Temple's bound for Li₄H₄¹⁵⁺ as a piece of the diamond lattice

Nuclei 1–8, of charges 3, 1, 3, 3, 1, 1, 3, 1, are fixed at (0,2,2), (1,1,1), (1,3,3), (2,0,2), (2,2,0), (2,2,4), (3,1,3) and (3,3,1), in units of 1.2/√3. An electron in ℝ³, at distances r₁, …, r₈ from them, has H = −½Δ − 3/r₁ − 1/r₂ − 3/r₃ − 3/r₄ − 1/r₅ − 1/r₆ − 3/r₇ − 1/r₈ in atomic units. We enclose its ground energy E from a trial function's mean ⟨H⟩ and variance σ².

Bounds are rounded outwards (lower ones down, upper ones up), and gaps come from the printed numbers. Each basis's ⟨H⟩ and Eckart's numerator are rounded up, and ρ and Eckart's denominator down.

The point group Cs makes the sites within {1,4} and {3,7} equivalent. The distances, which the sums use unrounded, are
site | to 1 | to 2 | to 3 | to 4 | to 5 | to 6 | to 7 | to 8 | others' charge/distance, summed | ⟨H⟩ in its 1s orbital
1 | 0 | 1.2 | 1.2 | 1.96 | 1.96 | 1.96 | 2.30 | 2.30 | 7.63 | −12.1
2 | 1.2 | 0 | 1.96 | 1.2 | 1.2 | 2.30 | 1.96 | 1.96 | 9.84 | −8.95
3 | 1.2 | 1.96 | 0 | 2.30 | 2.30 | 1.2 | 1.96 | 1.96 | 7.63 | −12.1
5 | 1.96 | 1.2 | 2.30 | 1.96 | 0 | 2.77 | 2.30 | 1.2 | 7.70 | −7.60
6 | 1.96 | 2.30 | 1.2 | 1.96 | 2.77 | 0 | 1.2 | 2.30 | 9.29 | −8.58
8 | 2.30 | 1.96 | 1.96 | 2.30 | 1.2 | 2.30 | 1.96 | 0 | 7.45 | −7.47

The ground state has no node, so the group leaves it unchanged, and all trial functions below are invariant too. If ρ is at most the next level of that symmetry, then ⟨(H−E)(H−ρ)⟩ ≥ 0, so E ≥ ⟨H⟩ − σ²/(ρ − ⟨H⟩) once ⟨H⟩ < ρ. Birman–Schwinger with N Sturmian shells on each of the 8 sites and a bounded tail certifies these floors under the first three such levels:
N | lowest | second | third | time
2 | −27.0 | −26.9 | −18.1 | 30 ms
4 | −16.2 | −15.9 | −11.2 | 50 ms
6 | −13.7 | −12.9 | −10.2 | 0.1 s
8 | −13.3 | −12.1 | −9.89 | 0.9 s
9 | −13.16 | −11.94 | −9.827 | 1.9 s
So take ρ = −12.

As a first trial function u, add up
e^(−0.6rᵢ²) + 10e^(−5rᵢ²) for i = 1,4;
e^(−0.6r₂²) + e^(−5r₂²);
e^(−0.6rᵢ²) + 10e^(−5rᵢ²) for i = 3,7;
e^(−5r₆²).
With T = −½Δ and V = T − H, normalized u has ⟨T⟩ = 3.067, ⟨V⟩ = 15.331, ‖Tu‖² = 33.9, 2⟨Tu,Vu⟩ = 140.2 and ⟨V²⟩ = 281.3. So ⟨H⟩ is in [−12.265, −12.264] and σ² = ‖Hu‖² − ⟨H⟩² ≈ 33.9 − 140.2 + 281.3 − 150.4, from unrounded integrals, is at most 24.7, which gives E ≥ −12.265 − 24.7/0.264 ≥ −106.

Now give each site Gaussians with exponents 0.12×2.5ʲ, j = 0–31 for s, 1–10 for p, 1–6 for d and 2–4 for f, and keep their combinations of that symmetry; the interval integrals take 31 s. Temple uses the Ritz vector, and Lehmann's bound is Temple's maximized over the basis, which grows in j or in angular momentum, whichever gives the smaller σ². The split is the percentage of σ² within 0.05 of a site, from 0.05 to 0.5, and beyond 0.5 (uncertified).
basis | size | ⟨H⟩ | σ² ≤ | split | Temple | Lehmann | its gap/(−E)
s, j≤3 | 24 | −12.11 | 16.1 | 32/52/16 | −158.5 | −146.8 | 1038%
sp, j≤3 | 66 | −12.46 | 13.0 | 36/54/10 | −40.8 | −37.2 | 191%
spd, j≤3 | 132 | −12.51 | 13.2 | 37/53/10 | −38.4 | −34.4 | 169%
spd, j≤6 | 258 | −12.95 | 13.4 | 86/14/<1 | −27.1 | −22.7 | 75%
spd, j≤10 | 338 | −12.97 | 2.92 | 99/1/<1 | −16.0 | −15.6 | 20%
spd, j≤15 | 368 | −12.975 | 0.324 | 96/1/3 | −13.31 | −13.30 | 2.5%
spd, j≤20 | 398 | −12.9755 | 0.0456 | 70/7/23 | −13.023 | −13.019 | 0.34%
spd, j≤25 | 428 | −12.9755 | 0.0179 | 23/19/58 | −12.994 | −12.991 | 0.12%
spdf, j≤25 | 518 | −12.97610 | 0.00463 | 71/9/20 | −12.9809 | −12.9805 | 0.034%
spdf, j≤31 | 554 | −12.97610 | 0.00165 | 19/26/55 | −12.9778 | −12.9775 | 0.011%
In the last row Temple's bound is 0.00165/0.976 ≈ 0.0017 under ⟨H⟩, and beats the Sturmian floor −13.16.

Raising the top exponent from 1144 to 111759 divides σ² by 9.0 and lifts Temple's bound by 2.7, while the unrounded ⟨H⟩ moves by 0.0001. A missing cusp costs variance in proportion to (charge × ψ)² at the site. The best ψ has |ψ| = 1.3 at {1,4}, |ψ| = 0.16 at {2}, |ψ| = 1.3 at {3,7}, |ψ| = 0.019 at {5}, |ψ| = 0.13 at {6} and |ψ| = 0.015 at {8}, which, counting every site, predicts shares of 50%, <1%, 50%, <1%, <1% and <1%; within 0.05 of the sites, the row spd, j≤10 has 51%, <1%, 49%, <1%, <1% and <1%.

Leaving out some of the 554 functions moves the two unrounded bounds as follows:
left out | ⟨H⟩ rises by | Lehmann falls by
j>10 | 9.6×10⁻⁵ | 2.5
exponents up to 0.3 | 2.8×10⁻⁶ | 5.2×10⁻⁵
p | 0.012 | 0.25
d | 0.0053 | 0.072
f | 0.00058 | 0.010
those on {1,4} | 0.23 | 0.48
those on {2} | 0.00071 | 0.021
those on {3,7} | 0.22 | 0.45
those on {5} | 2.1×10⁻⁵ | 0.00052
those on {6} | 0.00053 | 0.015
those on {8} | 1.2×10⁻⁵ | 0.00030

The second level's floor from N = 4, −15.9, is under E itself and can't serve as ρ. With ρ = −12.9 from N = 6, Temple's last gap would be 0.022 in place of 0.0017. Ignoring symmetry, ρ couldn't exceed the first excited level, about −12.631 (uncertified), which would widen the gap at least 2.8-fold. Lehmann's method with two levels under ρ = −9.83 gives E ≥ −12.9766. Its floor for the second level of this symmetry, with the second Ritz value, puts that level in [−11.65394, −11.65359], which is [1.32216, 1.32301] above E. By Eckart's inequality, at most (⟨H⟩ − E)/(ρ − E) ≤ 0.00050/0.976 ≤ 0.00052 of the last Ritz vector's squared norm lies outside the true state. Altogether −12.9766 ≤ E ≤ −12.9761.